A two-dimensional donor in a disc with a magnetic field: Temple and Lehmann bounds

In effective atomic units, H = ½(−i∇ + A)² − 1/r acts in the 2D continuum region r < 6, with ψ = 0 at r = 6. The vector potential A_φ = 0.125r describes a uniform field B = 0.25. States go as e^(imφ). Enclose E, the lowest level with m = −1. Levels are counted within that sector.

Bounds, including intermediate ones, are rounded outwards (lower ones down, upper ones up). Gaps and percentages come from the printed numbers.

If E < ρ ≤ E₂, the second level, then (H − E)(H − ρ) ≥ 0. That gives Temple's E ≥ ⟨H⟩ − variance/(ρ − ⟨H⟩) whenever ⟨H⟩ < ρ. Here ½(m/r + A_φ)² = 0.5/r² − 0.125 + 0.0078125r². The terms −0.125 + 0.0078125r² are at least −0.125. Removing the wall at r = 6 lowers every level, to the Coulomb level n = 1 + 3/2 = 5/2, so E₂ ≥ −1²/(2·2.5²) − 0.125 = −0.2050. A share 0.57 of the kinetic energy holds −1/r above its level n = 3/2, −(2/9)/0.57. The other 0.43 sees the empty cavity, whose second level exceeds 0.6835, so E₂ ≥ 0.43·0.6835 − (2/9)/0.57 − 0.125 ≥ −0.2210. The tangent 1/r ≤ (15/32)/r² + 8/15 turns the empty cavity's Bessel order 1 into 1/4. That function's second positive zero exceeds 5.906, so E₂ ≥ 5.906²/72 − 8/15 − 0.125 ≥ −0.1739. For a higher floor, a polynomial with one node whose local energy Hψ/ψ is proved to exceed 0.197 shows that E₂ does too. Rounding down, take ρ = 0.19.

Put r = 6x and write the radial function as r f(x). On 0 < x < 1,
  Hf = [−4x f″ − 12f′ − (48 + 36x − 81x³)f]/(288x).
The measure is x³ dx, and f needs f(1) = 0. The first three basis functions are
  f₁ = 1 − x,  Hf₁ = −(1/8)/x + 1/24 + (1/8)x + (9/32)x² − (9/32)x³
  f₂ = x − x²,  Hf₂ = −(1/24)/x − 1/18 + (1/24)x + (1/8)x² + (9/32)x³ − (9/32)x⁴
  f₃ = x² − x³,  Hf₃ = −1/9 + (1/24)x + (1/24)x² + (1/8)x³ + (9/32)x⁴ − (9/32)x⁵
i, j | ⟨fᵢ, fⱼ⟩ | ⟨fᵢ, Hfⱼ⟩ | ⟨Hfᵢ, Hfⱼ⟩
1, 1 | 1/60 | −67/26880 | 691/516096
1, 2 | 1/105 | −31/40320 | 9731/10644480
2, 2 | 1/168 | 17/241920 | 35419/42577920
1, 3 | 1/168 | −13/80640 | 4601/6082560
2, 3 | 1/252 | 1/2970 | 701923/830269440
3, 3 | 1/360 | 131/266112 | 318169/332107776

Alone, f₁ has ⟨H⟩ = −67/448 ≈ −0.150 and variance 0.05797. Subtracting 0.05797/0.34 ≈ 0.171 gives E ≥ −0.321.
The 2×2 secular equation 55296ε² − 6368ε − 4983 = 0 has roots −0.24808 and 0.36325 (rounded up), so E ≤ −0.24808. Lehmann's vector, which maximizes the Temple bound, is near
  f = 2f₁ − f₂ = 2 − 3x + x²,
  Hf = −(5/24)/x + 5/36 + (5/24)x + (7/16)x² − (27/32)x³ + (9/32)x⁴,
with ⟨H⟩ = −1651/8352 ≈ −0.1977 and variance 0.03423. Subtracting 0.03423/0.3877 ≈ 0.0883 gives E ≥ −0.2860.
The 3×3 secular equation ε³ − 1.18182ε² − 0.144589ε + 0.0693895 ≈ 0 has roots −0.27360, 0.20241 and 1.2531 (rounded up), so E ≤ −0.27360. Lehmann's vector is near
  f = 3f₁ − 3f₂ + f₃ = 3 − 6x + 4x² − x³,
  Hf = −(1/4)/x + 13/72 + (7/24)x + (49/96)x² − (25/16)x³ + (9/8)x⁴ − (9/32)x⁵,
with ⟨H⟩ = −13913/62304 ≈ −0.2233 and variance 0.02500. Subtracting 0.02500/0.4133 ≈ 0.0605 gives E ≥ −0.2838.

More polynomials close the gap, which is given relative to Δ = E₂ − E ≈ 0.473:
functions | Ritz upper | Temple with Ritz's vector | Lehmann lower | gap/Δ | seconds
1 | −0.14 | −0.33 | −0.33 | 0.40 | 0.001
2 | −0.248 | −0.338 | −0.284 | 0.076 | 0.002
3 | −0.2736 | −0.2925 | −0.2828 | 0.019 | 0.003
4 | −0.27602 | −0.27764 | −0.27665 | 0.0013 | 0.004
6 | −0.2761295 | −0.2761344 | −0.2761323 | 5.9e-6 | 0.008
8 | −0.2761297107 | −0.2761297265 | −0.2761297180 | 1.5e-8 | 0.01

The lower bound that each floor gives, with three functions:
floor | ρ | Lehmann
free atom | −0.205 | −0.36489
shared kinetic energy | −0.221 | −0.39356
inverse-square tangent | −0.1739 | −0.33571
local energy | 0.197 | −0.28184
At ρ = 0.19, raising the lower bound from −0.2828 to −0.2761297180 closes 73% of the 3-function gap.

Local-energy bounds on the same level with ∂ψ/∂r = −σψ at r = 6:
σ | lower | upper
0 | −0.28922 | −0.28921
0.2 | −0.28610 | −0.28609
2 | −0.27926 | −0.27925
∞ (ψ = 0) | −0.27613 | −0.27612